Ground-state bootstrap of a loop of three Josephson junctions

Superconducting islands 1 and 2 and the ground, 0, are joined by the junctions 1–0, 1–2 (flux phase π) and 2–0 (area 0.75, two pairs at a time). A junction of the default area, 1, has capacitance C and Josephson energy 3, in units of e²/2C. A further capacitance C joins 1–0. H = 4nᵀc⁻¹n + V, where c is the capacitance matrix in units of C, nⱼ = −i ∂/∂φⱼ counts Cooper pairs, with no cut-off, and
  V = −3 cos φ₁ + 3 cos(φ₁ − φ₂) − 2.25 cos 2φ₂.
Bound the ground energy E₀ on both sides.

Bounds, including derived ones, are rounded outwards (lower ones down, upper ones up). Gaps and growth factors come from the printed numbers.

Here c = [3, −1; −1, 1.75], so the charging energy is (28n₁² + 32n₁n₂ + 48n₂²)/17. The ground state is invariant under (φ₁, φ₂) → (−φ₁, −φ₂). For an angle θ, write i[H, θ] = 2κm with [θ, m] = i, and V′ = i[m, V]. The stationarity of m sin tθ is the recursion 2κt⟨m cos tθ m⟩ = ⟨V′ sin tθ⟩ − ½κt³⟨cos tθ⟩. For instance, at t = 1:
  θ = φ₁: κ = 28/17, m = (7n₁ + 4n₂)/7, V′ = (21 sin φ₁ − 9 sin(φ₁ − φ₂) + 18 sin 2φ₂)/7
    ⟨m cos θ m⟩ = (357 − 196⟨cos φ₁⟩ − 153⟨cos φ₂⟩ − 357⟨cos 2φ₁⟩ + 153⟨cos(2φ₁ − φ₂)⟩ − 306⟨cos(φ₁ + 2φ₂)⟩ + 306⟨cos(φ₁ − 2φ₂)⟩)/784
  θ = φ₁ − φ₂: κ = 44/17, m = (3n₁ − 8n₂)/11, V′ = (9 sin φ₁ − 33 sin(φ₁ − φ₂) − 36 sin 2φ₂)/11
    ⟨m cos θ m⟩ = (−561 + 153⟨cos φ₂⟩ + 612⟨cos(φ₁ + φ₂)⟩ − 484⟨cos(φ₁ − φ₂)⟩ − 153⟨cos(2φ₁ − φ₂)⟩ + 561⟨cos(2φ₁ − 2φ₂)⟩ − 612⟨cos(φ₁ − 3φ₂)⟩)/1936
  θ = 2φ₂: κ = 192/17, m = (n₁ + 3n₂)/6, V′ = 0.5 sin φ₁ + sin(φ₁ − φ₂) + 2.25 sin 2φ₂
    ⟨m cos θ m⟩ = (153 − 68⟨cos(φ₁ + φ₂)⟩ − 768⟨cos 2φ₂⟩ − 34⟨cos(φ₁ + 2φ₂)⟩ + 34⟨cos(φ₁ − 2φ₂)⟩ + 68⟨cos(φ₁ − 3φ₂)⟩ − 153⟨cos 4φ₂⟩)/3072

For a real periodic F, H is the local energy ε = (H exp F)/exp F plus a positive form in the operators ∂ⱼ − ∂ⱼF. Take
  F = 0.82 cos φ₁ − 0.54 cos(φ₁ − φ₂) + 0.17 cos 2φ₂
  ∂₁F = −0.82 sin φ₁ + 0.54 sin(φ₁ − φ₂)
  ∂₂F = −0.54 sin(φ₁ − φ₂) − 0.34 sin 2φ₂
  ε = (−46508 − 70100 cos φ₁ + 13284 cos φ₂ + 23534 cos 2φ₁ + 14688 cos(φ₁ + φ₂) + 68100 cos(φ₁ − φ₂) − 14025 cos 2φ₂ − 13284 cos(2φ₁ − φ₂) + 11152 cos(φ₁ + 2φ₂) − 11152 cos(φ₁ − 2φ₂) + 16038 cos(2φ₁ − 2φ₂) − 14688 cos(φ₁ − 3φ₂) + 6936 cos 4φ₂)/42500
A sum of squares proves ε ≥ −4.05, so E₀ ≥ −4.05.

At level L, an operator O combines products of up to L of V's exponentials, and of up to L − 1 with one nⱼ. Every state has ⟨O†O⟩ ≥ 0, and the ground state is stationary and has ⟨O†[H, O]⟩ ≥ 0 too. The least and greatest ⟨H⟩ that they allow bound E₀, by exactly checked semidefinite duals. The gap is from the lower bound to the best trial energy, relative to the energy gained from V, −E₀ ≈ 3.30.

L | operators | lower, from ⟨O†O⟩ alone | lower | upper | gap | seconds
1 | 9 | −4.16 | −3.82 | none | 0.16 | 0.08
2 | 39 | −3.312 | −3.3032 | −0.35 | 0.0022 | 0.7
3 | 103 | −3.2979 | −3.296046 | −2.54 | 1.1×10⁻⁵ | 13

Trial states give E₀ ≤ −2.86 (a product state) and E₀ ≤ −3.296010 (all |nⱼ| ≤ 15). With constraints left out at level 2:

restriction | lower | distance from the best trial energy grows by
no exponential multiplies an nⱼ | −3.344 | ×6.7
only multiples of one term's angle | −3.332 | ×5.0
⟨O†[H, O]⟩ ≥ 0 only at level 1, stationarity kept | −3.311 | ×2.1
no product of two exponentials | −3.381 | ×12
no new operator uses φ₁ − φ₂ | −3.40 | ×14

The constraints bound other means too. The last two columns are uncertified.

mean of | certified at level 2, with ⟨H⟩ ≤ the trial energy | an optimum of ⟨O†O⟩ ≥ 0 at level 1 | product state
cos φ₁ | [0.766, 0.781] | 0.78 | 0.80
cos(φ₁ − φ₂) | [−0.728, −0.702] | −0.73 | −0.57
cos 2φ₂ | [0.3083, 0.3177] | 0.45 | 0.34
n₁² | [0.616, 0.646] | 0.49 | 0.55
n₁n₂ | [−0.258, −0.234] | −0.19 | 0 within 10⁻⁴
n₂² | [0.444, 0.481] | 0.33 | 0.39

O = −sin φ₁ has zero mean, ⟨O[H, O]⟩ ≤ 1.134 and ⟨O²⟩ ≥ 0.311, so E₁ − E₀ ≤ 3.647 (diagonalization gives 3.209). Second-order perturbation theory gives −4.69, which is provably too low. The harmonic approximation min V + ½Σω, with min V ≈ −8.25 and ω ≈ 3.96, 7.78, gives −2.38, which is provably too high.